Proving Temple's hypothesis for ¹A₁, ³B₂ and ¹B₂ in Li₂He⁶⁺ (isosceles triangle with apex angle 45°, R = 1 bohr)

Two electrons move in the continuum around fixed nuclei: Li(1) and Li(2) are each a distance R from He, at an angle of 45°, where R = 1. In atomic units Ĥ = h₁ + h₂ + 1/r₁₂, with h = −∇²/2 − 3/r_Li(1) − 2/r_He − 3/r_Li(2). Energies omit the nuclear repulsion, 9/0.7654 + 2·6/1 ≈ 23.759. The point group is C2v, with Li(1) at (0, 0.38, −0.23), He at (0, 0, 0.69) and Li(2) at (0, −0.38, −0.23). In each of the sectors ¹A₁ (totally symmetric), ³B₂ (transforming like y) and ¹B₂, the levels are E₀ ≤ E₁ ≤ …, with each multiplet counted once. How much repulsion must a bound on E₁ keep for Temple's inequality to bound E₀?

Bounds are rounded outwards (lower ones and ρ down, upper ones up). Gaps and widths come from the printed numbers, and the gaps are rounded up.

For a normalized ψ of K symmetrized correlated Gaussians, λ = ⟨Ĥ⟩ is an upper bound and r = (Ĥ − λ)ψ is the residual. If λ < ρ ≤ E₁, then (Ĥ − E₀)(Ĥ − ρ) ≥ 0, which gives Temple's E₀ ≥ λ − ‖r‖²/(ρ − λ). Even with half its kinetic energy, h is certified to stay above −16.2. So with T the electrons' kinetic energy and any s > 0, Ĥ + c ≥ (T + s)/2 for c = 32.4 + s/2. Dividing the product by Ĥ + c discounts the residual's short wavelengths, and gives the weighted bound E₀ ≥ λ − μ(ρ + c)/(ρ − λ) for a certified μ ≥ 2⟨r|(T + s)⁻¹|r⟩. Both norms are rounded up far enough to cover the rounding of λ.

The states of h below −2.65 are counted by the eigenvalues above 1 of its Birman–Schwinger kernel. Expanding that in 1518 Sturmians, with a bound on the rest, shows that eigenvalue number 14 is at most 0.947, so there are only 13: 6×a₁ + 3×b₂ + 3×b₁ + a₂. Gaussian orbitals |i⟩ approximate those, and 3×a₁ + 2×b₂ + 2×b₁ + a₂ more, marked °, allow for correlation. Bounds on their residuals prove h ≥ Σ eᵢ|i⟩⟨i| − 2.65(1 − P), where P projects on all 21. These are the main ones used below, with their radius about the centre of charge, their mean inverse distance from each kind of centre (which shows where they sit) and their e:

orbital | √⟨r²⟩ | ⟨1/r_Li(1)⟩ | ⟨1/r_He⟩ | e
1a₁ | 0.578 | 2.33 | 1.16 | −11.481
1b₂ | 0.738 | 2.25 | 0.97 | −8.063
2a₁ | 0.876 | 1.19 | 2.29 | −7.092
2b₂ | 1.4 | 0.92 | 0.97 | −3.820
3b₂ | 1.8 | 0.82 | 0.59 | −3.291
6a₁ | 1.9 | 0.64 | 0.83 | −3.146
4b₂° | 1.3 | 1.47 | 1.10 | −1.527
5b₂° | 1.4 | 1.94 | 0.79 | −0.884

Without repulsion a configuration has its bare energy, the sum of its e. A state with an electron outside P is only known to lie above −11.481 − 2.65 = −14.131, a ceiling on every bound from these orbitals. Bazley's projection restores part of the repulsion: by Cauchy–Schwarz, 1/r₁₂ is at least the operator that is (Q r₁₂ Q)⁻¹ on a set Q of configurations and 0 elsewhere, so that replacement lowers every level. A bound is set either by an eigenvalue of the matrix inside Q or by something left outside. Q starts from the lowest two configurations. Each later step adds the lowest one outside if that holds the bound down, and otherwise the one that gains most at that step. The first few give a certificate: with their bare energies D on a diagonal and a rounded matrix M ≥ Q r₁₂ Q, completing squares in D + M⁻¹ − x leaves as many negative ones as there are eigenvalues below x. That is done with the exact M⁻¹ and shown rounded, without terms under 0.0005, and rounding M and x can leave it a little below the table's row for the same configurations. The conclusions use each table's last row, and not these short certificates. Each table also shows how far below λ the two bounds on E₀ fall with that ρ, rounded up.

¹A₁ has 9·10/2 (a₁⊗a₁) + 5·6/2 (b₂⊗b₂) + 5·6/2 (b₁⊗b₁) + 2·3/2 (a₂⊗a₂) = 78 configurations. With K = 256 (36 s), λ = −21.2312587, ‖r‖² = 0.371, s = 5, c = 34.9 and μ = 4.99×10⁻⁶.

added to Q | its bare energy | ρ set by | ρ | ρ − λ | Temple gap | weighted gap
nothing |  | 1a₁ 2a₁ | −18.573 | 2.6582587 | 0.140 | 0.0000307
(1a₁)² | −11.481 − 11.481 = −22.962 | 1a₁ 2a₁ | −18.573 | 2.6582587 | 0.140 | 0.0000307
1a₁ 2a₁ | −11.481 − 7.092 = −18.573 | Q's matrix | −17.512 | 3.7192587 | 0.0998 | 0.0000234
1a₁ 6a₁ | −11.481 − 3.146 = −14.627 | Q's matrix | −17.487 | 3.7442587 | 0.0991 | 0.0000233
(2a₁)² | −7.092 − 7.092 = −14.184 | Q's matrix | −17.471 | 3.7602587 | 0.0987 | 0.0000232
1b₂ 2b₂ | −8.063 − 3.820 = −11.883 | Q's matrix | −17.464 | 3.7672587 | 0.0985 | 0.0000231
1b₂ 4b₂° | −8.063 − 1.527 = −9.590 | Q's matrix | −17.455 | 3.7762587 | 0.0983 | 0.0000231
all 78 |  | Q's matrix | −17.395 | 3.8362587 | 0.0968 | 0.0000228

Dropping the repulsion already gives ρ > λ. For the first three, with x = −17.489:

rows of M | rows of M⁻¹, to four decimals | diagonal of D + M⁻¹ − x
0.717  −0.081  −0.027 | 1.4104  0.1273  0.0342 | −4.0626
−0.081  0.956  −0.219 | 0.1273  1.0854  0.1249 | 0.0014
−0.027  −0.219  1.931 | 0.0342  0.1249  0.5325 | 3.3945

The quadratic form is about −4.063(v₁ − 0.031v₂ − 0.008v₃)² + 3.395(v₃ + 0.037v₂)² + 0.0007v₂². Outside Q nothing is below (1b₂)² at −16.126, so E₁ ≥ −17.489, against the table's −17.487.

³B₂ has 9·5 (a₁⊗b₂) + 5·2 (b₁⊗a₂) = 55 configurations. With K = 256 (36 s), λ = −18.4100128, ‖r‖² = 0.467, s = 10, c = 37.4 and μ = 6.73×10⁻⁶.

added to Q | its bare energy | ρ set by | ρ | ρ − λ | Temple gap | weighted gap
nothing |  | 1a₁ 2b₂ | −15.301 | 3.1090128 | 0.151 | 0.0000479
1a₁ 1b₂ | −11.481 − 8.063 = −19.544 | 1a₁ 2b₂ | −15.301 | 3.1090128 | 0.151 | 0.0000479
1a₁ 2b₂ | −11.481 − 3.820 = −15.301 | 1b₂ 2a₁ | −15.155 | 3.2550128 | 0.144 | 0.0000460
1b₂ 2a₁ | −8.063 − 7.092 = −15.155 | 1a₁ 3b₂ | −14.772 | 3.6380128 | 0.129 | 0.0000419
1a₁ 3b₂ | −11.481 − 3.291 = −14.772 | Q's matrix | −14.619 | 3.7910128 | 0.124 | 0.0000405
1a₁ 4b₂° | −11.481 − 1.527 = −13.008 | Q's matrix | −14.580 | 3.8300128 | 0.122 | 0.0000401
1a₁ 5b₂° | −11.481 − 0.884 = −12.365 | Q's matrix | −14.575 | 3.8350128 | 0.122 | 0.0000401
all 55 |  | Q's matrix | −14.558 | 3.8520128 | 0.122 | 0.0000400

Dropping the repulsion already gives ρ > λ. For the first three, with x = −14.618:

rows of M | rows of M⁻¹, to four decimals | diagonal of D + M⁻¹ − x
0.991  −0.102  0.041 | 1.0176  0.0694  −0.0337 | −3.9084
−0.102  1.474  −0.043 | 0.0694  0.6839  0.0231 | 0.0009
0.041  −0.043  1.148 | −0.0337  0.0231  0.8732 | 0.3362

The quadratic form is about −3.908(v₁ − 0.018v₂ + 0.009v₃)² + 0.336(v₃ + 0.067v₂)² + 0.0006v₂². Outside Q nothing is below 1a₁ 3b₂ at −14.772, so E₁ ≥ −14.772.

¹B₂ has 9·5 (a₁⊗b₂) + 5·2 (b₁⊗a₂) = 55 configurations. With K = 256 (37 s), λ = −17.6216240, ‖r‖² = 0.497, s = 10, c = 37.4 and μ = 1.08×10⁻⁵.

added to Q | its bare energy | ρ set by | ρ | ρ − λ | Temple gap | weighted gap
nothing |  | 1a₁ 2b₂ | −15.301 | 2.3206240 | 0.215 | 0.0001029
1a₁ 1b₂ | −11.481 − 8.063 = −19.544 | 1a₁ 2b₂ | −15.301 | 2.3206240 | 0.215 | 0.0001029
1a₁ 2b₂ | −11.481 − 3.820 = −15.301 | 1b₂ 2a₁ | −15.155 | 2.4666240 | 0.202 | 0.0000974
1b₂ 2a₁ | −8.063 − 7.092 = −15.155 | 1a₁ 3b₂ | −14.772 | 2.8496240 | 0.175 | 0.0000858
1a₁ 3b₂ | −11.481 − 3.291 = −14.772 | Q's matrix | −14.621 | 3.0006240 | 0.166 | 0.0000820
1a₁ 4b₂° | −11.481 − 1.527 = −13.008 | Q's matrix | −14.588 | 3.0336240 | 0.164 | 0.0000813
1a₁ 5b₂° | −11.481 − 0.884 = −12.365 | Q's matrix | −14.582 | 3.0396240 | 0.164 | 0.0000811
all 55 |  | Q's matrix | −14.561 | 3.0606240 | 0.163 | 0.0000806

Dropping the repulsion already gives ρ > λ. For the first three, with x = −14.622:

rows of M | rows of M⁻¹, to four decimals | diagonal of D + M⁻¹ − x
0.660  −0.122  −0.084 | 1.5591  0.1444  0.1357 | −3.3629
−0.122  1.462  −0.154 | 0.1444  0.7073  0.1072 | 0.0283
−0.084  −0.154  1.129 | 0.1357  0.1072  0.9105 | 0.3775

The quadratic form is about −3.363(v₁ − 0.043v₂ − 0.040v₃)² + 0.383(v₃ + 0.295v₂)² + 0.0012v₂². Outside Q nothing is below 1a₁ 3b₂ at −14.772, so E₁ ≥ −14.772.

Below, E₀ is enclosed by λ and the smallest gap. Separate Ritz calculations bound E₁ from above. The width of E₀'s enclosure is given relative to the ionization energy (the ion's ground energy, from a separate trial function, less this level's upper bound: −11.480 + 21.231 = 9.751 for ¹A₁, −11.480 + 18.410 = 6.930 for ³B₂, −11.480 + 17.621 = 6.141 for ¹B₂).

sector | leading configurations of E₀ → E₁ (uncertified) | E₀ | width | E₁ | E₁ − E₀
¹A₁ | (1a₁)² (98%) → 1a₁ 2a₁ (98%) | [−21.2312815, −21.2312587] | 0.00023% | [−17.395, −17.291] | [3.836, 3.941]
³B₂ | 1a₁ 1b₂ (over 99%) → 1a₁ 2b₂ (98%) | [−18.4100528, −18.4100128] | 0.00058% | [−14.558, −14.516] | [3.852, 3.895]
¹B₂ | 1a₁ 1b₂ (97%) → 1a₁ 2b₂ (82%) | [−17.6217046, −17.6216240] | 0.0013% | [−14.561, −14.520] | [3.060, 3.102]

The second Ritz value of ψ's Gaussians, −17.287 in ¹A₁, −14.458 in ³B₂ and −14.470 in ¹B₂, is above E₁ and would be a false ρ. The lowest triplet is ³B₂, as the same methods give ³A₁ ≥ −17.606, ³B₁ ≥ −16.006 and at least −14.131 in every other sector.